Sum-rule bounds on the polarizability of F₂CC

F₂CC is planar (yz), with C–C′ in that order along the twofold axis z. It has C–F = 1.31 Å, C–C′ = 1.35 Å and ∠FCC′ = 123°. Ĥ is the Coulomb Hamiltonian of 8 electrons (22 more are frozen) in 8 orbitals: 1a₂² 4b₂² 8a₁² 2b₁² of Hartree–Fock (RHF) in aug-cc-pVDZ, and the 4 virtual combinations spanning their coupled response to an electric field along z. Its rounded integrals define a finite-basis problem, not the continuum one. Energies are in Eh, with totals counted from E(RHF) = −274.467 Eh. The Fock levels are 1a₂ −0.729 (100% on F), 4b₂ −0.708 (100% on F), 8a₁ −0.500 (89% on C′), 2b₁ −0.420 (54% on C′), v₁ 0.159 (50% on C), v₂ 0.298, v₃ 0.679 and v₄ 0.908. Percentages are uncertified weights of orbitals on sets of like atoms and, below, of vectors in excitations i → a of the RHF determinant (only the largest are listed).

ψ is the lowest of 468 ¹A₁ states (in C₂v). An excited state n, at ω above it, has strength s = |⟨n|Z|ψ⟩|², where Z sums the electrons' coordinates. Bound α_zz = 2Σs/ω in atomic units, from the sums m_k = Σsωᵏ, which are expectation values in ψ, and a sharp floor under ω. Bounds are rounded outwards. Widths are taken from the printed bounds; other table entries, intermediate steps and diagnostics use unrounded values.

Z takes ψ into 467 excited ¹A₁ states, as 51% 2b₁ → v₁, 26% 8a₁ → v₂ and 12% 4b₂ → v₃. The lowest (98% 2b₁ → v₁) has ω ≥ Δ = 0.393. Both ψ and Δ come from an untimed diagonalization, and are then verified. The sums are m₀ = 5.12434, m₁ = 3.04117, m₂ = 2.35247 and m₃ = 2.31542. Putting every ω at Δ gives Unsöld's α_zz ≤ 2m₀/Δ = 10.249/0.393 ≈ 26.1. The mean is a₁ = m₁/m₀ = 0.59348, so by convexity α_zz ≥ 10.249/0.59348 ≈ 17.2. With the variance b₁² = m₂/m₀ − a₁² ≈ 0.10686, the worst case is a 2×2 matrix with elements a₁, b₁ and a* that has one level at Δ. That needs a* = 0.393 + 0.10686/(0.59348 − 0.393) ≈ 0.926, so α_zz ≤ 10.249/(0.59348 − 0.10686/0.9261) ≈ 21.5. From m₃ the true element is a₂ ≈ 1.085, and 10.249/(0.59348 − 0.10686/1.085) ≈ 20.70 is a lower bound again. In general the sums through m_2k fix k Lanczos steps, and α_zz = 2m₀/(a₁ − b₁²/(a₂ − b₂²/…)). As the derivatives of 1/ω alternate in sign, this is too low when cut off after a_k (Gauss), and too high when closed by the a* that puts a pole at Δ (Radau):
k | a_k | b_k | a* | α_zz ≥ | ≤ | width/middle
1 | 0.5935 | 0.3269 | 0.9261 | 17.2 | 21.5 | 22%
2 | 1.085 | 0.2213 | 0.7005 | 20.70 | 21.00 | 1.4%
3 | 1.314 | 0.7963 | 1.426 | 20.851 | 20.932 | 0.39%
4 | 2.231 | 1.055 | 1.777 | 20.894 | 20.919 | 0.12%
5 | 2.643 | 1.199 | 2.053 | 20.9083 | 20.9158 | 0.036%
6 | 2.409 | 0.8470 | 2.409 | 20.9141 | 20.9155 | 0.0067%

The 6 steps take 2 ms. At k = 2, Gauss puts the rounded strengths 4.102 at 0.430 and 1.022 at 1.248, and Radau 3.262 at 0.393, 1.072 at 0.673 and 0.790 at 1.314. The uncertified spectrum's main lines are 2.89 at 0.394 (98% 2b₁ → v₁), 1.12 at 0.522 (94% 8a₁ → v₂) and 0.488 at 1.079 (94% 4b₂ → v₃). Radau's pole at Δ gives 79% of its bound, and the real level 70% of α_zz. The upper side has 27% of the unrounded slack. The oscillator strengths sum to 2m₁ = 6.08, against 8 active electrons.

For comparison, coupled Hartree–Fock with all electrons and all of aug-cc-pVDZ gives α_zz = 30.9 (uncertified). At a frequency ν < 0.393, 2/ω becomes 1/(ω − ν) + 1/(ω + ν). At k = 6, the ν² coefficient of α_zz lies in [112.04, 112.18], and α_zz(ν) in:
ν | k = 1 | k = 2 | k = 6
0.12 | [18.0, 23.5] | [22.32, 22.82] | [22.6796, 22.6838]
0.24 | [20.6, 32.9] | [29.3, 31.4] | [30.812, 30.862]
0.35 | [26.4, 94.4] | [58.1, 86.0] | [77.7, 80.6]

Changing C–C′ from 1.35 Å, with new orbitals:
C–C′ | Δ | m₀ | a₁ | b₁ | α_zz at k = 1 | at k = 6
1.60 Å | 0.302 | 5.587 | 0.5538 | 0.364 | [20.1, 28.4] | [26.6594, 26.6626]
1.80 Å | 0.221 | 6.268 | 0.5062 | 0.384 | [24.7, 41.0] | [36.890, 36.902]

So α_zz rises at each step from 1.35 Å to 1.80 Å.